Stability against breakup of ⁷Li p̄ p̄ μ⁻

Four point charges move in continuous three-dimensional space, with H = Σ pᵢ²/2mᵢ + Σᵢ<ⱼ qᵢqⱼ/rᵢⱼ and ħ = 1. Particles 1 to 4 are ⁷Li, p̄, p̄, μ⁻, with charges +3, −1, −1, −1 and masses 61.84, 8.88, 8.88, 1 in muon masses, so that energies are in muonic hartree. Only Coulomb forces act, and nothing decays. E is the bottom of the spectrum, at zero total momentum, with identical particles symmetric in space. Labels such as 12 name groups of particles. Is there a bound state, and by how much?

All bounds are rounded outwards (lower ones down, upper ones up). Percentages come from the printed numbers and, except the first trial function's, are rounded down.

By the HVZ theorem the continuum starts at the lowest breakup into two fragments. A trial energy proves binding only against lower bounds on those. A fragment with no attraction counts as 0, and a pair with attraction −g/r and ν = 1/mᵢ + 1/mⱼ has −g²/(2ν). Triples are bounded below by a verified local energy (Barta) or by their pairs. Upper bounds come from Gaussians or from their own breakups. Rounded outwards:
12 (⁷Li p̄), 13: g = 3, ν = 1/61.84 + 1/8.88, energy [−34.943, −34.942]
14 (⁷Li μ⁻): g = 3, ν = 1/61.84 + 1, energy [−4.429, −4.428]
123 (⁷Li p̄ p̄): [−56.491, −56.400], at least 61% below its pair 12
124 (⁷Li p̄ μ⁻), 134: [−37.003, −36.938], at least 5.7% below its pair 12

The breakups, up to symmetry, are:
fragments | their charges | energy
123 + 4 | +1, −1 | [−56.491, −56.400]
124 + 3 | +1, −1 | [−37.003, −36.938]
12 + 34 | +2, −2 | [−34.943, −34.942]
14 + 23 | +2, −2 | [−4.429, −4.428]
234 + 1 | −3, +3 | 0
The lowest is 123 + 4. If the lowest breakup has oppositely charged fragments, their 1/r tail binds them. Here every breakup is of that type. So the system is bound whatever a trial function gives.

A first trial function is exp(−Σ aᵢⱼrᵢⱼ²), with a₁₂ = a₁₃ = 120, a₁₄ = 0.28 and the rest zero. Its kinetic energy is (3/2)Σaν ≈ (3/2)(2 × 120 × 0.1288 + 0.28 × 1.016) ≈ 46.8. Each ⟨1/r⟩ is √(8/(πΩ)), where Ω is the pair's resistance in a network of conductances aᵢⱼ: Ω₁₂ = Ω₁₃ = 0.008333, Ω₁₄ = 3.571, Ω₂₃ = 0.01667, Ω₂₄ = Ω₃₄ = 3.580. The potential energy is −6 × 17.48 − 3 × 0.8445 + 12.36 + 2 × 0.8434 ≈ −93.4. The total, about −46.6, is 18% short of −56.491.

Sums of such Gaussians, symmetrized and with every aᵢⱼ locally optimized as a random search adds terms, under a growing cap on their widths, give in ball arithmetic the upper bounds U. Margins are relative, and rounded down.
Gaussians | U | margin below −56.491 | below −56.400 (no proof) | seconds
1 | −50.8 | −10.1% | −9.93% | 0.04
3 | −56.2 | −0.516% | −0.355% | 0.2
8 | −56.7 | 0.369% | 0.531% | 0.6
20 | −56.881 | 0.690% | 0.852% | 2.0
60 | −56.903 | 0.729% | 0.891% | 5.1
200 | −56.904 | 0.731% | 0.893% | 20

U first passes −56.491 with eight Gaussians. The system is bound, by at least 0.413. A separate splitting of H into triples gives E ≥ −58.02, so the binding energy is at most 1.62.

In the last trial state (⟨1/r⟩ is rounded so as to raise the energy, and ⟨r⟩ is uncertified):
pairs | qᵢqⱼ | ⟨1/r⟩ | ⟨r⟩ | ⟨r⟩ of the pair alone
12, 13 | −3 | 20.865 | 0.0738 | 0.0644
14 | −3 | 1.0159 | 1.49 | 0.508
23 | +1 | 12.411 | 0.109 | –
24, 34 | +1 | 1.0093 | 1.49 | –